Casimir bounds for Fe₇V as a sulfide-bridged trigonal prism with both ends capped

Sites 1, 3, 4, 5 are Fe³⁺ (s = 5/2); sites 2, 6, 7 are Fe²⁺ (s = 2); site 8 is V³⁺ (s = 1). H = Σ J Sᵢ·Sⱼ over 15 bonds (model values, cm⁻¹):
J = 300 on 1–3, 1–4, 3–4, 5–8
J = 200 on 1–2, 2–3, 2–4, 5–6, 5–7, 6–8, 7–8
J = 100 on 2–5, 3–6, 4–7, 6–7
Bound E₀, the lowest of its 486,000 energies, by splitting H into solvable pieces.

Bounds are rounded outwards (lower ones down, upper ones up). Gaps, the slack and its shares come from the printed numbers.

If H is a sum of pieces, E₀ is at least the sum of their lowest eigenvalues. S(A) sums the spins on the sites A, so S(A)² = Σ s(s+1) + 2Σ Sᵢ·Sⱼ. Two such spins of sizes a and b, coupled to c (written a ⊗ b → c), have S(A)·S(B) = [c(c+1) − a(a+1) − b(b+1)]/2. Images are under (3 4)(6 7).

Minimizing each bond, E₀ ≥ −5×200×2×(5/2 + 1) − 3×300×(5/2)×(5/2 + 1) − 3×100×2×(5/2 + 1) − 300×1×(5/2 + 1) − 100×2×(2 + 1) − 2×200×1×(2 + 1) = −19825. That would need S₃·S(1,2,4,6) = −2×8.75 − 2×7 = −31.5, below its minimum −25.

A star is a site with some of its neighbours. A linear program shares the couplings among stars:
  100 S₃·S(1,2,4,6) ≥ −100×(5/2)×(9 + 1) = −2500; likewise S₄·S(1,2,3,7)
  100 S₅·S(2,6,7,8) ≥ −100×(5/2)×(7 + 1) = −2000
  150 S₁·S(2,3,4) ≥ −150×(5/2)×(7 + 1) = −3000
  50 S₂·S(1,3,4) ≥ −50×2×(15/2 + 1) = −850
  50 S₃·S(1,2,4) ≥ −50×(5/2)×(7 + 1) = −1000; likewise S₄·S(1,2,3)
  50 S₅·S(6,7,8) ≥ −50×(5/2)×(5 + 1) = −750
  50 S₆·S(5,7,8) ≥ −50×2×(11/2 + 1) = −650; likewise S₇·S(5,6,8)
  150 S₈·S(5,6,7) ≥ −150×1×(13/2 + 1) = −1125
Pairs in several pieces get their full J: 150 + 50 = 200 on 1–2, 6–8; 150 + 100 + 50 = 300 on 1–3, 5–8; 100 + 2×50 = 200 on 2–3, 5–6; 2×100 + 2×50 = 300 on 3–4; 2×50 = 100 on 6–7 (and pairs equivalent by symmetry). So E₀ ≥ −2×2500 − 2000 − 3000 − 850 − 2×1000 − 750 − 2×650 − 1125 = −16025. No weights do better: ⟨Sᵢ·Sⱼ⟩ = −7 on 1–2; −6.5 on 1–3, 1–4; −5 on 2–3, 2–4, 2–5, 3–6, 4–7; −8.5 on 3–4; −6.25 on 5–6, 5–7; −2.5 on 5–8, 6–8, 7–8; −4.25 on 6–7 obeys all such inequalities at this energy. But it makes S(1,2,3,4)² = 32.25 + 2×(−7 − 2×6.5 − 2×5 − 8.5) = −44.75, below its minimum 0.75.

Adding triangles and tetrahedra:
  100 S(1,2,3,4)² ≥ 100×(1/2)×(3/2) = 75
  50 S(5,6,7,8)² ≥ 50×(1/2)×(3/2) = 37.5
  50 S(1,3,4)² ≥ 50×(1/2)×(3/2) = 37.5
  50 S(5,6,8)² ≥ 50×(1/2)×(3/2) = 37.5; likewise S(5,7,8)²
  100 S₂·S₅ ≥ −100×2×(5/2 + 1) = −700
  100 S₃·S₆ ≥ −100×2×(5/2 + 1) = −700; likewise S₄·S₇
Pairs in several pieces get their full J: 200 + 100 = 300 on 1–3, 3–4; 2×100 = 200 on 5–6, 6–8; 3×100 = 300 on 5–8 (and pairs equivalent by symmetry). Subtract the squares' s(s+1) terms, 600×8.75 + 300×6 + 150×2 = 7350. So E₀ ≥ 75 + 37.5 + 37.5 + 2×37.5 − 700 − 2×700 − 7350 = −9225. Bicliques such as S(1,2)·S(3,4) gain nothing.

S(A)², S(B)² and S(A)·S(B) commute, so mixed pieces are solvable too, bonded or not:
  40 S₃·S(1,2,4,6) + 10 S(1,2,4,6)² is least at 5/2 ⊗ 5 → 5/2: 40×(−15) + 10×30 = −300 [2 images]
  100 S₅·S(2,6,7,8) + 20 S(2,6,7,8)² is least at 5/2 ⊗ 6 → 7/2: 100×(−17.5) + 20×42 = −910
  120 S₂·S(1,3,4) + 110 S(1,3,4)² is least at 2 ⊗ 3/2 → 1/2: 120×(−4.5) + 110×3.75 = −127.5
  −40 S₂·S(6,7,8) + 10 S(6,7,8)² is least at 2 ⊗ 4 → 6: −40×8 + 10×20 = −120
  −30 S(3,4)·S(5,8) + 30 S(5,8)² is least at 5 ⊗ 5/2 → 15/2: −30×12.5 + 30×8.75 = −112.5
  −20 S₆·S(1,2,4) + 10 S(1,2,4)² is least at 2 ⊗ 2 → 4: −20×4 + 10×6 = −20 [2 images]
  60 S₆·S(3,5,8) + 15 S(3,5,8)² is least at 2 ⊗ 4 → 2: 60×(−10) + 15×20 = −300 [2 images]
  80 S₈·S(5,6,7) + 20 S(5,6,7)² is least at 1 ⊗ 3/2 → 1/2: 80×(−2.5) + 20×3.75 = −125
Pairs in several pieces get their full J: 120 + 4×20 = 200 on 1–2; 220 + 40 + 2×20 = 300 on 1–3; 20 − 20 = 0 on 1–6, 3–7; 120 + 40 + 2×20 = 200 on 2–3; 40 + 20 − 20 − 40 = 0 on 2–6; 40 − 40 = 0 on 2–8; 220 + 2×40 = 300 on 3–4; 30 − 30 = 0 on 3–5, 3–8; 60 + 40 = 100 on 3–6; 100 + 60 + 40 = 200 on 5–6; 100 + 80 + 60 + 2×30 = 300 on 5–8; 2×40 + 20 = 100 on 6–7; 80 + 60 + 40 + 20 = 200 on 6–8 (and pairs equivalent by symmetry). Subtract the squares' s(s+1) terms, 520×8.75 + 180×6 + 90×2 = 5810. So E₀ ≥ −2×300 − 910 − 127.5 − 120 − 112.5 − 2×20 − 2×300 − 125 − 5810 = −8445.

Any state's mean energy bounds E₀ from above. A collinear state with 3, 4, 5, 8 down frustrates 1–2, 3–4, 5–8, 6–7 and gives −2×1875 − 4×1000 − 3×500 − 2×400 + 400 + 750 + 1000 + 1875 = −6025. In a coupled state Sᵢ acts as gᵢS(A) (projection theorem), with g = 1 at first. Joining A to B adds the energy K times the product S(A)·S(B), where K = Σ J gᵢgⱼ over the bonds between them:
  Align S(3,4) to 5: g = 1/2, inner bonds 300×6.25 = 1875.
  Align S(6,7) to 4: g = 1/2, inner bonds 100×4 = 400.
  S₁ with S(3,4), 5/2 ⊗ 5 → 5/2: product (8.75 − 8.75 − 30)/2 = −15, K = 2×300×(1/2) = 300, energy −4500; g scales by (8.75 − 15)/8.75 = −5/7 and 12/7.
  S(1,3,4) with S₅, 5/2 ⊗ 5/2 → 5: product (30 − 8.75 − 8.75)/2 = 6.25, K = 0, energy 0; g scales by 1/2 and 1/2.
  S(6,7) with S₈, 4 ⊗ 1 → 3: product (12 − 20 − 2)/2 = −5, K = 2×200×(1/2) = 200, energy −1000; g scales by (20 − 5)/12 = 5/4 and −1/4.
  S₂ with S(6,7,8), 2 ⊗ 3 → 5: product (30 − 6 − 12)/2 = 6, K = 0, energy 0; g scales by (6 + 6)/30 = 2/5 and 3/5.
  S(1,3,4,5) with S(2,6,7,8), 5 ⊗ 5 → 0: product (0 − 30 − 30)/2 = −30, K = 200×(−5/14)×(2/5) + 2×200×(2/5)×(3/7) + 2×100×(3/8)×(3/7) + 100×(2/5)×(1/2) + 2×200×(3/8)×(1/2) + 300×(−3/20)×(1/2) = 2025/14, energy −30375/7.
So E₀ ≤ 1875 + 400 − 4500 − 1000 − 30375/7 = −52950/7, with S = 0.

method | certified E₀ | relative gap to −7840.7
15 bonds | ≥ −19825.0 | 153%
+ 74 stars | ≥ −16025.0 | 104%
+ 10 triangles and tetrahedra | ≥ −9225.0 | 18%
+ 9 bicliques | ≥ −9225.0 | 18%
11 pieces as above | ≥ −8445.0 | 7.7%
best mixed pieces found (0.8 s) | ≥ −8191.3 | 4.5%
SDP, ⟨O†O⟩ ≥ 0 for O linear in the spins (18 moments, <0.1 s) | ≥ −9006.1 | 15%
SDP, O quadratic (244 moments, 0.3 s) | ≥ −7968.7 | 1.6%
collinear | ≤ −6025.0 | 23%
coupled | ≤ −7564.2 | 3.5%
matrix-product state (80 multiplets kept, S = 1, 2 s) | ≤ −7840.7 | 0

Uncertified ⟨Sᵢ·Sⱼ⟩, averaged over images, in the matrix-product state (coupled state in brackets): 4.42 (4.29) on 1–2, −6.69 (−7.50) on 1–3, −4.79 (−5.14) on 2–3, −5.28 (−6.00) on 2–5, 3.59 (6.25) on 3–4, −5.59 (−4.82) on 3–6, −4.64 (−5.63) on 5–6, −1.19 (2.25) on 5–8, 1.90 (4.00) on 6–7, −0.51 (−2.50) on 6–8. The last split's slack, −7840.7 + 8445 = 604.3, divides among its pieces by how far their means in that state (from unrounded correlations) exceed their minima:
piece | mean | minimum | share with images
120 S₂·S(1,3,4) + 110 S(1,3,4)² | 115 | −127.5 | 40%
60 S₆·S(3,5,8) + 15 S(3,5,8)² | −246 | −300 | 18%
−30 S(3,4)·S(5,8) + 30 S(5,8)² | −33 | −112.5 | 13%
80 S₈·S(5,6,7) + 20 S(5,6,7)² | −57 | −125 | 11%
100 S₅·S(2,6,7,8) + 20 S(2,6,7,8)² | −872 | −910 | 6%
−20 S₆·S(1,2,4) + 10 S(1,2,4)² | −2 | −20 | 6%
40 S₃·S(1,2,4,6) + 10 S(1,2,4,6)² | −289 | −300 | 4%
−40 S₂·S(6,7,8) + 10 S(6,7,8)² | −110 | −120 | 2%